Is Seidl's plan optimal for five particles with a Gaussian repulsion?

On a continuous line, the unit cells from x = 0 to 9 have constant densities ρ = A 0.2, B 0.25, C 0.35, D 0.45, E 0.6, F 0.8, G 0.95, H 0.8, J 0.6. Pairs at distance d repel with w = exp(−d²/9). V is the least mean repulsion of any plan, a joint distribution of the 5 positions with density ρ.

Bounds on V are rounded outwards (lower ones down, upper ones up), and percentages come from the printed numbers. Numbers after “at least” are rounded down, and those after “within” up, as is the constant κ.

With ∫xρ = 27.3 and ∫x²ρ ≈ 173.5667, the mean d² of a pair is at most (1/2)(173.5667 − 745.29/5) ≈ 12.254, which would need a fixed centre of mass. As w is falling and convex in d², V ≥ 2.562.

The running totals of ρ are 0.2, 0.45, 0.8, 1.25, 1.85, 2.65, 3.6, 4.4, 5. Seidl's plan puts particles where they reach t, t + 1, t + 2, t + 3 and t + 4, for t uniform in (0, 1), moving linearly through
t | positions | repulsion, at the unrounded positions
0 | 0, 3.44, 5.19, 6.37, 7.5 | 3.868
0.2 | 1, 3.89, 5.44, 6.58, 7.75 | 4.226
0.25 | 1.2, 4, 5.5, 6.63, 7.81 | 4.309
0.4 | 1.8, 4.25, 5.69, 6.79, 8 | 4.545
0.45 | 2, 4.33, 5.75, 6.84, 8.08 | 4.617
0.6 | 2.43, 4.58, 5.94, 7, 8.33 | 4.750
0.65 | 2.57, 4.67, 6, 7.06, 8.42 | 4.793
0.8 | 3, 4.92, 6.16, 7.25, 8.67 | 4.929
0.85 | 3.11, 5, 6.21, 7.31, 8.75 | 4.955
1 | 3.44, 5.19, 6.37, 7.5, 9 | 5.010
Integrating over t gives V ≤ 4.57816. The plan would be optimal if w were convex in d, but w is concave below d ≈ 2.12. The tangent at d = 3.37 stays under w down to 0, and using it on that stretch makes w convex and gives V ≥ 4.14567. The two differ because neighbours come within 1.07.

A plan on cell centres becomes a continuous one, with the same distances, when all particles slide together across their cells. This one gives V ≤ 4.602:
probability | cells | d | repulsion, rounded
0.05 | ADFHH | 3, 5, 7, 7, 2, 4, 4, 2, 2, 0 | 3.700
0.1 | AEFGJ | 4, 5, 6, 8, 1, 2, 4, 1, 3, 2 | 3.859
0.05 | AEFHH | 4, 5, 7, 7, 1, 3, 3, 2, 2, 0 | 4.153
0.25 | BEFHH | 3, 4, 6, 6, 1, 3, 3, 2, 2, 0 | 4.486
0.05 | CEFHH | 2, 3, 5, 5, 1, 3, 3, 2, 2, 0 | 5.046
0.15 | CEGGJ | 2, 4, 4, 6, 2, 2, 4, 0, 2, 2 | 4.731
0.15 | CFFGJ | 3, 3, 4, 6, 0, 1, 3, 1, 3, 2 | 5.090
0.2 | DDGGJ | 0, 3, 3, 5, 3, 3, 5, 0, 2, 2 | 4.878

For a lower bound, take any plan and round each coordinate up or down at random, independently and without bias, to a mesh of spacing h. That adds a variance of h²/6 on average, so if w″ ≤ κ the repulsion rises by at most κh²/6 for each pair, or 5κh²/3 in all. Here w″ peaks at d² = 13.5, and κ = 0.0992 suffices. Whatever the plan, each cell's weight goes equally to its ends, giving node occupations m. So for any potential u on the nodes, the rounded plan costs at least the mesh bound, Σmu + min(repulsion − Σu), minimized over all their configurations. For h = 1, with an optimal u rounded:
x = 0, 1, 2, 3, 4, 5, 6, 7, 8, 9: m = 0.1, 0.225, 0.3, 0.4, 0.525, 0.7, 0.875, 0.875, 0.7, 0.3; u = 0, 0.29, 0.746, 1.349, 1.823, 2.234, 2.416, 2.23, 1.745, 1.036
Rounded down, Σmu is 8.9470 and the minimum is −4.4604, with particles at 2, 4, 6, 7 and 8.

Finer meshes, with upper bounds from sliding plans across cells of side h (the best of which stands for V in gap/V), give
h | nodes | mesh bound | 5κh²/3, rounded up | V ≥ | V ≤ | gap/V | time
1 | 10 | 4.486 | 0.166 | 4.320 | 4.602 | 6.2% | 0.02 s
1/2 | 19 | 4.531 | 0.042 | 4.489 | 4.562 | 1.6% | 0.06 s
1/4 | 37 | 4.5429 | 0.0104 | 4.5325 | 4.5506 | 0.40% | 0.7 s
1/8 | 73 | 4.5459 | 0.0026 | 4.5433 | 4.5477 | 0.097% | 23 s

In the finest mesh plan, particles can coincide, and the centre of mass has variance 0.11, against 0.27 in Seidl's. A particle's mean distance to its nearest neighbour, by its cell, is (uncertified)
cell | A | B | C | D | E | F | G | H | J
Seidl's plan | 3.17 | 2.62 | 2.12 | 1.72 | 1.37 | 1.13 | 1.11 | 1.13 | 1.37
mesh plan | 3.48 | 3.06 | 2.37 | 0.85 | 1.09 | 0.77 | 0.46 | 0.51 | 1.84

The best of these bounds are 4.5433 ≤ V ≤ 4.5477, so Seidl's plan is too high by at least 0.66%. Changing the range in w = exp(−d²/s), and taking the better of the mesh h = 1/8 and the bounds from Seidl's plan:
s | V ≥ | V ≤ | Seidl's plan | which is
1 | 0.65275 | 0.65330 | 0.65330 | within 0.085%, but not proved optimal
4 | 2.77478 | 2.78255 | 2.78892 | too high by at least 0.22%
25 | 6.8307 | 6.8332 | 6.8998 | too high by at least 0.97%
81 | 8.7038 | 8.7051 | 8.7569 | too high by at least 0.59%